Lowest level of a polyomino of 13 squares with free and hard walls

· A B C D
E F G H ·
I · J K ·
L · · M ·

In the union of these 13 unit squares, a particle has the energy ∫|∇ψ|² + ∮αψ², so that ∂ψ/∂n + αψ = 0 on the boundary. Here α = ∞ (hard, ψ = 0) along the right of HKM; and α = 0 (free, or Neumann) on every other wall. Bound the lowest eigenvalue λ, in the continuum. Then bound the probabilities of some well-occupied squares.

Bounds, including those on probabilities, are rounded outwards (lower ones down, upper ones up). Gaps and the probabilities' ranges come from the printed bounds.

Along a straight run of squares, the energy per unit probability is at least the lowest level of an interval with the same length and end coefficients.

direction | runs | length | α at the ends | level ≥
along x | ABCD | 4 | 0, 0 | 0
along x | EFGH | 4 | 0, ∞ | 0.1542
along x | I, L | 1 | 0, 0 | 0
along x | JK | 2 | 0, ∞ | 0.6168
along x | M | 1 | 0, ∞ | 2.4674
along y | AF | 2 | 0, 0 | 0
along y | BGJ, EIL | 3 | 0, 0 | 0
along y | CHKM | 4 | 0, 0 | 0
along y | D | 1 | 0, 0 | 0

No square's two runs are cheaper than A's, so slicing gives only λ ≥ 0.

From above, try a piecewise bilinear ψ with these corner values:

 ·  8  7  4  2  1
13 10  7  4  0  1
14 12  6  3  0  ·
16 16  4  2  0  ·
17 17  ·  0  0  ·

Summed over A to M, ∫|∇ψ|² = (34 + 54 + 64 + 10 + 52 + 132 + 60 + 76 + 64 + 52 + 40 + 6 + 16)/6 = 110 and ∫ψ² = (2320 + 1116 + 256 + 40 + 5428 + 2820 + 930 + 148 + 7600 + 532 + 76 + 9804 + 16)/36 = 1727/2. So λ ≤ 20/157 ≤ 0.1274.

Hersch's method gives each shared edge its own number p, and adds p∫ψ² over that edge to the energy on one side and −p∫ψ² on the other, which changes nothing in total. Each square then separates into intervals with these Robin coefficients at their ends (α at walls), and λ is at least the lowest square's level. The table gives each interval's two coefficients and its ground state, with rounded constants and coordinates measured within the square, and adds up the exact levels, each rounded down.

square | x ends: ground state | y ends: ground state | level ≥
A | (0, 0.29): cos(0.514x) | (−0.16, 0): cosh(0.411(1−y)) | 0.2640 − 0.1690 = 0.0950
B | (−0.29, 0.41): sin(0.0325(1−x) + 0.079) | (0.1, 0): cos(0.311(1−y)) | 0.0010 + 0.0967 = 0.0977
C | (−0.41, −0.1): cosh(0.749(1−x) − 0.13) | (0.87, 0): cos(0.817(1−y)) | −0.5610 + 0.6672 = 0.1062
D | (0.1, 0): cos(0.311(1−x)) | (0, 0): 1 | 0.0967
E | (0, 0.38): cos(0.580x) | (−0.22, 0): cosh(0.487(1−y)) | 0.3364 − 0.2372 = 0.0992
F | (−0.38, 0.54): sinh(0.207(1−x) + 0.40) | (0, 0.16): cos(0.390y) | −0.0430 + 0.1518 = 0.1088
G | (−0.54, 0.59): sinh(0.514(1−x) + 1.3) | (0.58, −0.1): cos(0.602y − 0.77) | −0.2643 + 0.3625 = 0.0982
H | (−0.59, ∞): sin(1.06(1−x)) | (0.29, −0.87): cosh(1.01y + 0.30) | 1.1338 − 1.0168 = 0.1170
I | (0, 0): 1 | (−0.1, 0.22): cos(0.307y + 0.31) | 0.0942
J | (0, 1.13): cos(0.899x) | (0, −0.58): cosh(0.843y) | 0.8079 − 0.7115 = 0.0964
K | (−1.13, ∞): sinh(0.633(1−x)) | (1.4, −0.29): sin(0.713y + 0.47) | −0.4003 + 0.5089 = 0.1086
L | (0, 0): 1 | (0, 0.1): cos(0.311y) | 0.0967
M | (0, ∞): cos(πx/2) | (0, −1.4): cosh(1.54y) | 2.4674 − 2.3594 = 0.1080

Hence λ ≥ 0.0942, set by I. Subdividing tightens this. Each row below uses the optimal p on its grid for the lower bound, and Rayleigh–Ritz with piecewise biquadratic functions for the upper one. Graded parts grow as 1:3:5:… from both ends.

parts per side | numbers p | functions | lower | upper | gap/upper | time
1 | 15 | 68 | 0.0980 | 0.1154 | 15% | 10 ms
2 equal | 82 | 240 | 0.1038 | 0.1135 | 8.5% | 30 ms
4 graded | 372 | 896 | 0.1082 | 0.1120 | 3.4% | 50 ms
8 graded | 1576 | 3456 | 0.1100 | 0.1115 | 1.3% | 0.2 s
16 graded | 6480 | 13568 | 0.11072 | 0.11127 | 0.49% | 0.9 s

Add a potential ±v where the ground state has probability P. As a trial state it gives λ(±v) ≤ λ ± vP, so with λ ≤ 0.11127, Hersch's lower bounds on λ(+v) and λ(−v) confine P.

place | v | λ(+v) ≥ | λ(−v) ≥ | proved range of P | best trial state
L | 0.05 | 0.12549 | 0.09424 | 28.4% to 34.1% | 31.4%
I | 0.1 | 0.13458 | 0.08492 | 23.3% to 26.4% | 25.0%
E | 0.1 | 0.12706 | 0.09278 | 15.7% to 18.5% | 17.2%
F | 0.2 | 0.12718 | 0.09160 | 7.9% to 9.9% | 8.9%